Certifying the spin gap of a C₁₂H₁₀ hydrocarbon with two pentagons in the Pariser–Parr–Pople model

The molecule is C₁₂H₁₀, with the SMILES C=C1C=CC=C1C1=CC=CC1=C. Its 12 carbons, numbered in that order, have one π orbital each, and the 13 bonds are 1–2–…–12, 2–6 and 7–11. The Hamiltonian is H = −Σ tᵢⱼhᵢⱼ + U Σ nᵢ↑nᵢ↓ + Σ Vᵢⱼ(nᵢ − 1)(nⱼ − 1), where hᵢⱼ = Σσ (c†ᵢσ cⱼσ + h.c.) hops along a bond. The hopping tᵢⱼ is 2.6 eV on 1–2, 3–4, 5–6, 7–8, 9–10 and 11–12, and 2.2 eV on the other bonds, with U = 8 eV. The geometry is idealized as flat, with bonds of 1.4 Å, regular rings and radial bonds from the rings; 2–6–7–11 is trans. The last sum has each pair of atoms once. At r Å apart, Vᵢⱼ is the screened form U/(2√(1 + 0.6117r²)) rounded to 0.01 eV, which at the shortest distances gives 2.70 eV at 1.40 Å, 1.97 eV at 2.265 Å and 1.82 eV at 2.495 Å.

For 12 π electrons in this finite lattice model, E(S) is the lowest energy with total spin S. Which spin lies lowest, and by how much?

Bounds are rounded outwards (lower ones down, upper ones up). Gaps and percentages come from the rounded numbers.

The Hückel levels are −5.6108, −4.7373, −2.5434, −2.4264, −2.4061, −1.0806, 0.6030, 1.1739, 3.5262, 4.0896, 4.2311 and 5.1808 eV, so 12 free electrons close a shell below a gap of 1.6836 eV. Atom by atom, the frontier orbitals are (0.08, 0.04, −0.42, −0.20, 0.40, 0.34, −0.34, −0.40, 0.20, 0.42, −0.04, −0.08) at −1.0806 eV and (0.47, −0.11, −0.31, 0.16, 0.32, −0.21, −0.21, 0.32, 0.16, −0.31, −0.11, 0.47) at 0.6030 eV. The odd ring on atoms 2, 3, 4, 5 and 6 puts the graph outside Lieb's theorem. The table has the first four of the seven possible spins.

S | multiplets | free electrons | E(S) ≤ (Lanczos vector)
0 | 226,512 | −37.61 | −24.029
1 | 382,239 | −35.93 | −22.736
2 | 196,625 | −32.35 | −20.181
3 | 44,044 | −26.39 | −16.402

The trial states suggest Δ = E(1) − E(0) ≈ 1.293 eV, but a positive lower bound on Δ needs a lower bound on E(1) above −24.029 eV. We minimize ⟨H⟩ over moments for which ⟨A†B⟩ is a positive semidefinite matrix, and verify the dual solution in interval arithmetic. The sector enters as ⟨A†Z⟩ = 0 for Z = Σnᵢ − 12 and the total Sᶻ − S and S⁺, which annihilate a multiplet's top state. Moments are averaged over the symmetry (1↔12, 2↔11, 3↔10, 4↔9, 5↔8, 6↔7). Rung 0 draws A and B from 1, cᵢσ, nᵢ, nᵢ↑nᵢ↓, cᵢ↑cᵢ↓ and the spins Sᵢ, and each later rung adds a family, all together with adjoints, spin-rotated images and i ↔ j.

rung | added | moments | seconds | E(0) ≥ | E(1) ≥ | Δ ≥ | Δ ≤
0 | – | 258 and 468 | 0.5 | −37.169 | −35.901 | −11.872 | 14.433
1 | nᵢ↓cᵢ↑ on the 12 atoms | 360 and 672 | 0.7 | −26.685 | −25.722 | −1.693 | 3.949
2 | c†ᵢσ cⱼσ′ and cᵢσ cⱼσ′ on the 13 bonds | 845 and 1964 | 9.8 | −25.812 | −24.717 | −0.688 | 3.076
3 | Sᶻᵢcⱼ↑ + S⁻ᵢcⱼ↓ on the 13 bonds | 1231 and 2736 | 16 | −24.851 | −23.902 | 0.127 | 2.115
4 | nᵢcⱼ↑ on the 13 bonds | 1866 and 4024 | 48 | −24.651 | −23.694 | 0.335 | 1.915

Rung 3 is the first to prove Δ > 0, and the last bracket is 122% as wide as the expected gap. For the other spins, rung 1 without the condition on S⁺ gives E(S) ≥ −23.249 eV for all S ≥ 2. So the ground state is a singlet, and these bounds put every other spin at least 0.335 eV higher. The differences of each rung's two lower bounds, 0.963, 1.095, 0.949 and 0.957 eV from rung 1 on, are only estimates. At rung 2, a rotation-invariant mixture with only ⟨S²⟩ ≥ 2 has 845 moments and gives E(1) ≥ −25.773 eV, a loss of 1.056 eV. Keeping Sᶻ = 1 but dropping the condition on S⁺ gives −24.730 eV, a loss of 0.013 eV.

Some uncertified moments at rung 4, beside the symmetry-averaged trial states', are:

moment | S = 0, optimum | S = 0, trial | S = 1, optimum | S = 1, trial
⟨Sᶻ₁⟩ | 0.000 | 0.000 | 0.149 | 0.134
⟨Sᶻ₂⟩ | 0.000 | 0.000 | −0.014 | −0.047
⟨Sᶻ₃⟩ | 0.000 | 0.000 | 0.142 | 0.186
⟨Sᶻ₄⟩ | 0.000 | 0.000 | 0.020 | −0.030
⟨Sᶻ₅⟩ | 0.000 | 0.000 | 0.128 | 0.183
⟨Sᶻ₆⟩ | 0.000 | 0.000 | 0.074 | 0.074
⟨h₁₂⟩ | 1.536 | 1.614 | 1.367 | 1.493
⟨h₂₃⟩ | 0.732 | 0.632 | 0.849 | 0.754
⟨h₂₆⟩ | 0.650 | 0.587 | 0.750 | 0.673
⟨h₃₄⟩ | 1.480 | 1.589 | 1.252 | 1.279
⟨h₄₅⟩ | 0.858 | 0.722 | 1.057 | 1.090
⟨h₅₆⟩ | 1.372 | 1.502 | 1.077 | 0.963
⟨h₆₇⟩ | 0.814 | 0.680 | 0.958 | 1.088
electrons per orbital at −2.4061 | 1.863 | 1.855 | 1.823 | 1.866
electrons per orbital at −1.0806 | 1.685 | 1.844 | 1.159 | 1.087
electrons per orbital at 0.6030 | 0.331 | 0.213 | 0.822 | 0.915
electrons per orbital at 1.1739 | 0.189 | 0.158 | 0.334 | 0.229